Rotational levels of ¹³⁸Ba¹H⁻ up to J = 40

For the ¹Σ⁺ state of ¹³⁸Ba¹H⁻, let ρ = r/(2.346 Å) > 0 be the scaled bond length and z = 1 − 1/ρ. At rotational quantum number J, in cm⁻¹,

H_J = 3.061(−d²/dρ² + J(J + 1)/ρ²) + V, V = 80100z² − 35000z³ − 87000z⁴ + 1000z⁵ + 270000z⁶.

The constant B = 3.061 belongs to the reduced mass 1.0005 u. V was fitted to CCSD(T)/def2-TZVPPD energies from 1.87 to 3.33 Å (rms error 1 cm⁻¹ about its unrounded minimum) and made to keep a single well outside that range; the rounded numbers define H_J.

Bound the lowest eigenvalue E(J) for J ≤ 40, and the rotational constant B₀ = 3.061⟨1/ρ²⟩ of the J = 0 state. All claims are about this model, not about experiment.

Bounds, including the coefficients of linear ones, the range of B₀'s percentage change and any figure marked "at least", are rounded outwards (lower ones down, upper ones up). Gaps and percentages come from the printed numbers.

By Sturm's theorem V ≥ 57690z² for all z < 1. The right side is Kratzer's potential, 57690/ρ² − 115380/ρ + 57690. Its 1/ρ² term joins the centrifugal one, leaving a Coulomb problem at any J. With g = 57690/3.061 = 18846.7821 and n = ½ + √(g + (J + ½)²),

E(J) ≥ 57690·(1 − g/n²).

At J = 0, n = 137.784493 and E ≥ 418.6; at J = 40, n = 143.632918 and E ≥ 4987.6. The curve 56000(z + 0.007)² − 10, also under V and with its own g = 18294.6749, gives a lower bound β on the next level when n is raised by 1.

Trial functions ρ^p exp(−bρ) have rational moments. For J = 0 take p = 161.3 and b = 160, so that (322.6 − k)⟨zᵏ⁺¹⟩ = (2.6 − 2k)⟨zᵏ⟩ + k⟨zᵏ⁻¹⟩ and ⟨z⟩ = 0.00806, ⟨z²⟩ = 0.00312449, ⟨z³⟩ = 3.663×10⁻⁵, ⟨z⁴⟩ = 2.894×10⁻⁵, ⟨z⁵⟩ = −3.06×10⁻⁸ and ⟨z⁶⟩ = 4.56×10⁻⁷. The kinetic energy is 3.061·160²/321.6 = 243.662 and ⟨V⟩ = 250.272 − 1.282 − 2.518 − 3×10⁻⁵ + 0.123. The sum ε, rounded up below, is an upper bound, and with the variance σ² Temple's lower bound is ε − σ²/(β − ε).

J | Kratzer's bound | p | b | ε | σ² | β | Temple's bound
0 | 418.6 | 161.3 | 160 | 490.26 | 203 | 1229.6 | 489.98
10 | 749.8 | 161 | 159 | 821.07 | 212 | 1557.9 | 820.77
20 | 1662.6 | 159.9 | 156 | 1738.21 | 255 | 2462.7 | 1737.85
30 | 3102.4 | 159 | 152 | 3199.31 | 304 | 3888.2 | 3198.86
40 | 4987.6 | 157.1 | 146 | 5137.13 | 360 | 5752.3 | 5136.54

At J = 40 the gap between the bounds, relative to the rotational energy 4647, is 3.2% with Kratzer's curve (200 ms) and 0.013% with Temple's (60 ms, given β). Mixing in the powers ρ^(p−2) to ρ^(p+2) gives [5136.98558, 5136.98637], or 1.7×10⁻⁵% (4 ms, given β, p and b), and with ρ^(p−4) to ρ^(p+4) the gap is 2.2×10⁻⁸% (6 ms). Those nine functions give 490.178285 ≤ E(0) ≤ 490.178286, 820.983977 ≤ E(10) ≤ 820.983978, 1738.112635 ≤ E(20) ≤ 1738.112636, 3199.187288 ≤ E(30) ≤ 3199.187289 and 5136.986278 ≤ E(40) ≤ 5136.986279.

H_J is linear in λ = J(J + 1), so E is a minimum of linear functions and concave in λ. It lies above the chord from λ = 0 to 1640, and below the line given by the J = 0 trial function, whose ⟨1/ρ²⟩ is 320²/(322.6·321.6). For all 41 values of J at once,

490.178 + 2.83341λ ≤ E(J) ≤ 490.26 + 3.02123λ.

At J = 20 (λ = 420) this reads 1680.2102 ≤ E ≤ 1759.1766. The chord loses 58 there, against 76 for Kratzer's curve.

B₀ is the slope at λ = 0, so it lies between the slopes of the chords on either side. The operator is just as well defined for the unphysical λ = ±¼. Thirteen functions give E ≥ 489.4232201 at λ = −¼, E ≤ 490.1782851 at 0 and E ≥ 490.9333352 at ¼, so 3.020200 ≤ B₀ ≤ 3.020260. Zero-point motion thus changes the rotational constant of ¹³⁸Ba¹H⁻ by −1.333% to −1.330%. Dunham's first-order estimate, with ω = 2√(3.061·80100) and a₁ = −35000/80100 − 2, is B + 3B²(1 + a₁)/ω = 3.0202138, not excluded.

Concavity also makes the rigid rotor E(0) + B₀λ an upper bound. Its certified excess, beside the usual centrifugal estimate (3.061²/80100)λ², is:

J | excess | estimate
10 | [1.4163, 1.4230] | 1.415401
20 | [20.549, 20.575] | 20.6344
30 | [99.776, 99.833] | 101.17
40 | [306.320, 306.419] | 314.62

At J = 40 the estimate is too high by at least 8.1.

Gaps and ratios use the printed bounds unless stated. Intermediate decimals and uncertified values are each rounded from full precision.